Gap of a valence-bond solid of spin 3

An infinite chain repeats the sites A, B, of spins 3, 3. H = Σhᵢ has P(4) + 2P(5) + P(6) on AB and 2P(4) + 2P(5) + P(6) on BA, where P(J) projects two neighbours on total spin J. Bound the bulk gap Δ.

All bounds are rounded outwards (lower ones down, upper ones up). The percentage width comes from the printed bounds, as does the percentage after “at least”, which is rounded down.

The ground state Ω has n = 3, 3 spin-½ singlets on AB, BA, which caps J at 3, 3, and is unique by the AKLT argument. With x = Sᵢ·Sᵢ₊₁:
AB: J = 0, 1, 2, 3, 4, 5, 6 has x = −12, −11, −9, −6, −2, 3, 9, so h = (x + 12)(x + 11)(x + 9)(x + 6)(x − 7)(x − 8)/226800
BA: J = 0, 1, 2, 3, 4, 5, 6 has x = −12, −11, −9, −6, −2, 3, 9, so h = (x + 12)(x + 11)(x + 9)(x + 6)(29x² − 381x + 1102)/2494800

Upper bounds. The single mode ΣuᵢSᵢᶻΩ is orthogonal to Ω. Sᵢᶻ raises a bond's total spin J by at most 1, so the bond costs K|uᵢ − uᵢ₊₁|², with K the product of the top J's probability, the mean squared matrix element and the first penalty. Correlations are ⟨SᵢᶻSⱼᶻ⟩ = (Sᵢ+1)(Sⱼ+1)/3 times −n/(n+2) for each bond between.
bond | J: probability | squared element | K | −n/(n+2)
AB | 0: 1/7, 1: 12/35, 2: 12/35, 3: 6/35 | 3 → 4: 11/7 | 66/245 | −3/5
BA | 0: 1/7, 1: 12/35, 2: 12/35, 3: 6/35 | 3 → 4: 11/7 | 132/245 | −3/5
For uᵢ = (−1)ⁱ a cell has energy 792/245 and squared norm 40, so Δ ≤ 99/1225. Optimizing a plane wave that alters Ω's matrix-product tensors on 1, 2 sites (24, 152 parameters, 0.1 s) gives Δ ≤ 0.0714, 0.0442 at a phase per cell of 0. On 1 site, waves with Sᶻ = 0, 1, 2 give 0.0714, 0.0714, 0.207.

On three sites the penalized spins of the two bonds overlap by 6j symbols. The lowest sectors of h₁ + h₂ with several states in which both bonds can be penalized:
sites | total spin | bond spins | overlaps | least nonzero level
ABA | 1 | 4 × 4 | [[3/14]] | 98E² − 294E + 187 = 0, E = (21 − √67)/14
ABA | 2 | 4,5 × 4,5 | [[1/2,1/7], [1/7,1/42]] | (147E² − 364E + 165)(294E² − 1330E + 1485) = 0, E = (26 − √181)/21
ABA | 3 | 4,5,6 × 4,5,6 | [[97/154,17√11/154,3√13/154], [17√11/154,3/28,√143/924], [3√13/154,√143/924,1/924]] | 0.2470
ABA | 4 | 4,5,6 × 4,5,6 | [[9/22,13√429/462,√195/66], [13√429/462,23/84,√55/132], [√195/66,√55/132,1/132]] | 0.04809
ABA | 5 | 4,5,6 × 4,5,6 | [[−23/154,2√11/11,3√10/22], [2√11/11,1/2,√110/66], [3√10/22,√110/66,1/33]] | 0.4567
ABA | 6 | 4,5,6 × 4,5,6 | [[−13/22,1/√22,3√6/11], [1/√22,2/3,2√33/33], [3√6/11,2√33/33,1/11]] | 198E⁴ − 1782E³ + 5627E² − 7330E + 3360 = 0, E = 1.189
BAB has the same least levels as ABA.
Over all sectors, listed or not, the nonzero levels are at least 0.048 on ABA and BAB. As H² ≥ Σ(hᵢ + hᵢ₊₁)² − Σhᵢ², and h² is at most its largest weight times h, H² ≥ γH holds with γ, set by AB, equal to 0.048 + 0.048 − 2, which is not positive.

Lower bounds. Let εₘ be the least nonzero level of m consecutive terms with open ends. Terms more than 1 apart commute, so their products are ≥ 0, and ‖h‖ ≤ 2. Squaring the block and adding its translates, as Knabe did, then gives Δ ≥ (mεₘ − 2)/(m − 1), which no length below makes positive. More flexibly, a semidefinite program makes Σᵢⱼhᵢhⱼ/(m − |i − j|) − γΣhᵢ/m + Y⊗1 − 1⊗Y ≥ 0 on the block, where Y acts on the excited states of m − 1 terms, within each total spin. Over all translates Y cancels and only distant products are missing, so H² ≥ γH and Δ ≥ γ.
m | largest matrix | εₘ ≥ | its total spin and sites | unknowns in Y | γ | seconds
2 | 7 | 0.0480 | 4, ABA | 6 | fails (≈ −1.5) | 0.07
3 | 33 | 0.0438 | 2, BABA | 180 | fails (≈ −0.17) | 0.6
4 | 189 | 0.0458 | 4, ABABA | 5786 | 0.0201 | 54

What mattered at m = 4. Each version of that inequality is limited by a worst block state (uncertified), whose products at distance 0, 1, … add up to about the best γ, in units of its energy. With Y = 0 it has 17, 33, 33, 17% of its energy on successive terms (averaged over degenerate states), whereas Y forces equal shares, on average over where the block starts.
version | % of its energy in the leading parts of h | products by distance | γ
Y = 0 | AB(4): 46, BA(4): 29, AB(5): 12, BA(5): 11, the rest: 2 | 1.525, −2.140, 0.288, 0.006 | none
no products beyond distance 1 | AB(4): 37, BA(4): 27, AB(5): 19, BA(5): 15, the rest: 2 | 1.610, −2.146 | none
full | AB(4): 53, BA(4): 27, AB(5): 10, BA(5): 9, the rest: 1 | 1.4646, −1.7406, 0.2894, 0.0068 | 0.0201

So 0.0201 ≤ Δ ≤ 0.0442, a width of 55% of the upper bound. The bound from the best explicit u above is too high by at least 82%.